Sharing out the kinetic energy in Li₃HeH₂¹²⁺ as a piece of the face-centred cubic lattice

Nuclei 1–6, of charges 1, 1, 3, 3, 3, 2, are fixed at (0,0,0), (0,2,0), (1,0,1), (1,1,0), (1,2,1) and (2,1,1), in units of 0.8/√2. An electron in ℝ³, at distances r₁, …, r₆ from them, has H = −½Δ − 1/r₁ − 1/r₂ − 3/r₃ − 3/r₄ − 3/r₅ − 2/r₆ in atomic units. How well do fragments of fewer than 6 nuclei bound its ground energy E from below?

Bounds are rounded outwards (lower ones down, upper ones up). Gaps, and the percentages of them closed, come from the printed bounds.

The point group Cs makes the sites within {1,2} and {3,5} equivalent. The distances are
site | to 1 | to 2 | to 3 | to 4 | to 5 | to 6
1 | 0 | 1.13 | 0.8 | 0.8 | 1.39 | 1.39
3 | 0.8 | 1.39 | 0 | 0.8 | 1.13 | 0.8
4 | 0.8 | 0.8 | 0.8 | 0 | 0.8 | 0.8
6 | 1.39 | 1.39 | 0.8 | 0.8 | 0.8 | 0

If H is an average of Hamiltonians with charges on fewer sites, E is at least the average of their ground energies, since H's ground state is a trial state for each of these fragments. If each fragment's weight is shared among its images under Cs, it's enough to match the total charges 2 on {1,2}, 6 on {3,5}, 3 on {4} and 2 on {6}. Single atoms do best with charge 13 each and the weights 2/13, 6/13, 3/13 and 2/13, which gives E ≥ −84.5. For more sites, a search with linear programs picks weights, and charges in steps of 1. Beyond pairs it skips some sets of sites, favouring the most spread out. Pairs are certified in spheroidal coordinates, larger fragments by Birman–Schwinger.

With nearest-neighbour pairs:
−½Δ − 7/r₁ − 7/r₃ (sites 0.8 apart) ≥ −34.04, weight 2/7
−½Δ − 6/r₃ − 6/r₄ (sites 0.8 apart) ≥ −26.51, weight 1/6
−½Δ − 7/r₃ − 7/r₄ ≥ −34.04, weight 3/14
−½Δ − 6/r₃ − 6/r₆ (sites 0.8 apart) ≥ −26.51, weight 1/4
−½Δ − 6/r₄ − 6/r₆ (sites 0.8 apart) ≥ −26.51, weight 1/12
The charges add up: (2/7)(7) = 2 on {1,2}; (2/7)(7) + (1/6)(6) + (3/14)(7) + (1/4)(6) = 6 on {3,5}; (1/6)(6) + (3/14)(7) + (1/12)(6) = 3 on {4}; (1/4)(6) + (1/12)(6) = 2 on {6}. So E ≥ −(2/7)(34.04) − (1/6)(26.51) − (3/14)(34.04) − (1/4)(26.51) − (1/12)(26.51) ≥ −30.28.

With all pairs:
−½Δ − 6/r₁ − 6/r₆ (sites 1.39 apart) ≥ −22.41, weight 1/3
−½Δ − 7/r₃ − 7/r₄ (sites 0.8 apart) ≥ −34.04, weight 3/7
−½Δ − 6/r₃ − 6/r₅ (sites 1.13 apart) ≥ −23.55, weight 1/6
−½Δ − 7/r₃ − 7/r₅ ≥ −30.83, weight 1/14
The charges add up: (1/3)(6) = 2 on {1,2}; (3/7)(7) + (1/6)(12) + (1/14)(14) = 6 on {3,5}; (3/7)(7) = 3 on {4}; (1/3)(6) = 2 on {6}. So E ≥ −(1/3)(22.41) − (3/7)(34.04) − (1/6)(23.55) − (1/14)(30.83) ≥ −28.19.

With triples:
−½Δ − 4/r₁ − 4/r₂ − 4/r₆ (sites 1.13, 1.39, 1.39 apart) ≥ −15.18, weight 1/11
−½Δ − 4/r₁ − 3/r₄ − 4/r₆ (sites 0.8, 1.39, 0.8 apart) ≥ −15.98, weight 3/11
−½Δ − 5/r₁ − 4/r₄ − 5/r₆ ≥ −22.42, weight 2/55
−½Δ − 5/r₃ − 4/r₄ − 5/r₅ (sites 0.8, 1.13, 0.8 apart) ≥ −23.29, weight 28/55
−½Δ − 5/r₃ − 5/r₅ − 4/r₆ (sites 1.13, 0.8, 0.8 apart) ≥ −23.29, weight 1/11
The charges add up: (1/11)(8) + (3/11)(4) + (2/55)(5) = 2 on {1,2}; (28/55)(10) + (1/11)(10) = 6 on {3,5}; (3/11)(3) + (2/55)(4) + (28/55)(4) = 3 on {4}; (1/11)(4) + (3/11)(4) + (2/55)(5) + (1/11)(4) = 2 on {6}. So E ≥ −(1/11)(15.18) − (3/11)(15.98) − (2/55)(22.42) − (28/55)(23.29) − (1/11)(23.29) ≥ −20.53.

With quadruples:
−½Δ − 1/r₁ − 4/r₃ − 3/r₄ − 4/r₅ (sites 0.8, 0.8, 1.39, 0.8, 1.13, 0.8 apart) ≥ −17.88, weight 6/13
−½Δ − 3/r₁ − 4/r₃ − 4/r₅ − 4/r₆ (sites 0.8, 1.39, 1.39, 1.13, 0.8, 0.8 apart) ≥ −21.91, weight 1/13
−½Δ − 2/r₁ − 3/r₄ − 3/r₅ − 3/r₆ (sites 0.8, 1.39, 1.39, 0.8, 0.8, 0.8 apart) ≥ −15.66, weight 2/13
−½Δ − 3/r₁ − 4/r₄ − 4/r₅ − 4/r₆ ≥ −23.18, weight 3/13
−½Δ − 4/r₁ − 3/r₄ − 4/r₅ − 4/r₆ ≥ −21.82, weight 1/13
The charges add up: (6/13)(1) + (1/13)(3) + (2/13)(2) + (3/13)(3) + (1/13)(4) = 2 on {1,2}; (6/13)(8) + (1/13)(8) + (2/13)(3) + (3/13)(4) + (1/13)(4) = 6 on {3,5}; (6/13)(3) + (2/13)(3) + (3/13)(4) + (1/13)(3) = 3 on {4}; (1/13)(4) + (2/13)(3) + (3/13)(4) + (1/13)(4) = 2 on {6}. So E ≥ −(6/13)(17.88) − (1/13)(21.91) − (2/13)(15.66) − (3/13)(23.18) − (1/13)(21.82) ≥ −19.38.

All 6 nuclei together, with 10 Sturmian shells each, give −18.145 ≤ E ≤ −18.088 in 1.4 s. Gaps are measured from −18.088.
fragments | site sets tried | lower | gap/(−E) | previous gap closed | added time
atoms | 4 | −84.5 | 367% | – | –
nearest-neighbour pairs | 5 | −30.28 | 67% | 82% | 0.2 s
all pairs | 9 | −28.19 | 56% | 17% | 0.2 s
triples | 10 | −20.53 | 14% | 76% | 15 s
quadruples | 7 | −19.38 | 7.1% | 47% | 29 s

By weight, the chosen pairs are 1.08 apart, against 1.00 over all 15 pairs. Searching again without one pair and its equivalents takes −28.19 to −28.91 for {3,5}, −28.38 for {3,4} and −28.19 for {1,6}. The pair bound lets each fragment choose its own state, with these uncertified moments:
state | ⟨−½Δ⟩ | ⟨1/r⟩ at 1,2 | ⟨1/r⟩ at 3,5 | ⟨1/r⟩ at 4 | ⟨1/r⟩ at 6
{1,6}, charges 6, 6 | 17.6 | 3.33 | – | – | 3.33
{3,4}, charges 7, 7 | 22.1 | – | 4.01 | 4.01 | –
{3,5}, charges 6, 6 | 17.0 | – | 3.38 | – | –
{3,5}, charges 7, 7 | 23.8 | – | 3.90 | – | –
all 6 | 4.8 | 1.13 | 1.67 | 2.51 | 1.57
On average they pay 19.9 of kinetic energy for 48.1 of attraction, where the real state pays 4.8 for 22.9.

The nuclei repel by at least 76.05, so the −30.28 from nearest-neighbour pairs, unlike the atoms' bound, puts this geometry above −4.5, the energy of Li²⁺ and 5 distant bare nuclei.